A donor in a flat parabolic dot and a perpendicular magnetic field

The confinement has ω_x = 0.25 and ω_y = 1, and B = 3 lies along z. In effective atomic units and without spin, H = ½(p + A)² + 0.03125x² + ½y² − 1/r, with A = (−2.4y, 0.6x). Enclose E, the lowest level with odd parity under (x, y) → (−x, −y), in the 2D continuum.

Bounds, including intermediate ones, are rounded outwards (lower ones down, upper ones up), and each ε up to which W ≥ 0 is proved is rounded down. Gaps and percentages come from the printed numbers.

Expanded, H = H₀ − 1/r with H₀ = ½p² + 0.21125x² + 3.38y² + 0.6x p_y − 2.4y p_x. Its normal modes have Ω⁴ − 10.0625Ω² + 0.0625 = 0, or Ω = 0.07884 and 3.171, with one quantum of 0.07884 for the odd parity. So its spectrum in the sector starts at E₀ ≈ 1.704.

By the diamagnetic inequality, 0.47(p + A)² − 1/r ≥ −2/0.94. The rest of H is at least 0.226, so E ≥ −1.902. Giving 0.07p² to the attraction puts its level n = 3/2 at −(2/9)/0.14. Then H₀ − 0.07p² has Ω⁴ − 9.057Ω² + 1.796e-4 = 0, or Ω = 0.004453 and 3.009, with one quantum of 0.004453 for the odd parity, so it's at least 1.511. Together, E ≥ −0.077. From above, the trial function r e^(−λr) with n, m = 3/2, −1 has ⟨H⟩ = 0.5λ² − (2/3)λ − 1.5 + 8.978125/λ², and λ = 2.2 gives E ≤ 1.309.

To prove E ≥ ε, show that H − ε has no negative eigenvalue. For a share t of the kinetic energy, write H − ε = [t(p² + λ²)/2 − 1/r] + W. The bracket is diagonal in the Sturmians, which are Coulomb functions with the common exponent λ and ⟨1/r⟩ = 1. Its entries are tλn − 1, with n = radial nodes + |m| + ½, so only the first few are negative. If W ≥ 0, then W ≥ WP(PWP)⁻¹PW for any projector P (Aronszajn), and with P on a few Sturmians that leaves a finite matrix.

Now P takes all Sturmians with n ≤ N. The upper bound is Rayleigh–Ritz's in the same shells, with its own λ, and both are checked in interval arithmetic.
N | functions | λ | t | lower | upper | gap/binding | seconds, given λ
3/2 | 2 | 4 | 0.131 | 0.47 | 1.10 | 0.56 | 0.03
5/2 | 4 | 4 | 0.1223 | 0.558 | 0.81 | 0.23 | 0.05
7/2 | 8 | 4 | 0.1212 | 0.566 | 0.666 | 0.089 | 0.06
11/2 | 18 | 4 | 0.1201 | 0.5782 | 0.598 | 0.018 | 0.07
15/2 | 32 | 4 | 0.1198 | 0.5817 | 0.5866 | 0.0044 | 0.05
21/2 | 60 | 4 | 0.1194 | 0.58463 | 0.585324 | 6.2e-4 | 0.1
29/2 | 112 | 5 | 0.0807 | 0.585264 | 0.5852756 | 1.0e-5 | 0.1
41/2 | 220 | 6 | 0.057 | 0.585274980 | 0.585274996 | 1.4e-8 | 0.2
With E₀ ≈ 1.7038353904, the binding energy obeys 1.118560394 ≤ E₀ − E ≤ 1.118560411, and relative gaps use its lower end. The earlier lower bounds fall short of the best upper one by 222% (diamagnetic inequality) and 59% (shared kinetic energy).

Keeping only the lowest angular momenta, at N = 29/2 and the same λ, with t searched afresh:
max abs(m) | its weight in ψ at N = 41/2 (uncertified) | lower | upper
1 | 0.9842 | 0.549 | 0.665
3 | 0.0148 | 0.5757 | 0.5947
5 | 8.5e-4 | 0.5829 | 0.5864
7 | 5.9e-5 | 0.58486 | 0.58540
9 | 4.8e-6 | 0.585213 | 0.585288

At N = 29/2 and λ = 5, a small t leaves more Sturmians with tλn < 1, and a large t makes W ≥ 0 fail sooner:
t | 1/(tλ) | W ≥ 0 is proved up to ε = | lower
0.008 | 25.0 | 1.593 | none found
0.02 | 10.0 | 1.427 | 0.58516
0.04 | 5.00 | 1.150 | 0.585246
0.0807 | 2.48 | 0.586 | 0.585264
0.11 | 1.82 | 0.179 | 0.178

The best Ritz function's moments (uncertified), with the first trial's in brackets, are ⟨1/r⟩ ≈ 1.26 (1.47), ⟨x²⟩ ≈ 0.689 (0.517), ⟨y²⟩ ≈ 0.381 (0.517) and ⟨L_z⟩ ≈ −0.799 (−1.00).

Other levels, bounded the same way:
sector | level | lower | upper | level − E ≥ | ≤
even m | 1 | −1.6013 | −1.6012 | −2.1866 | −2.1864

The sector's lowest level of H + gy² is concave in g, and its slope is the mean ⟨y²⟩. So the chords between lower bounds at ±g and E ≤ 0.585274996 enclose that mean.
g | lower at g | lower at −g | mean ≥ | ≤
0.009 | 0.588695459 | 0.581838061 | 0.3800 | 0.3819
0.0009 | 0.585617764 | 0.584932032 | 0.38085 | 0.38108
0.00009 | 0.585309266 | 0.585240693 | 0.38077 | 0.38115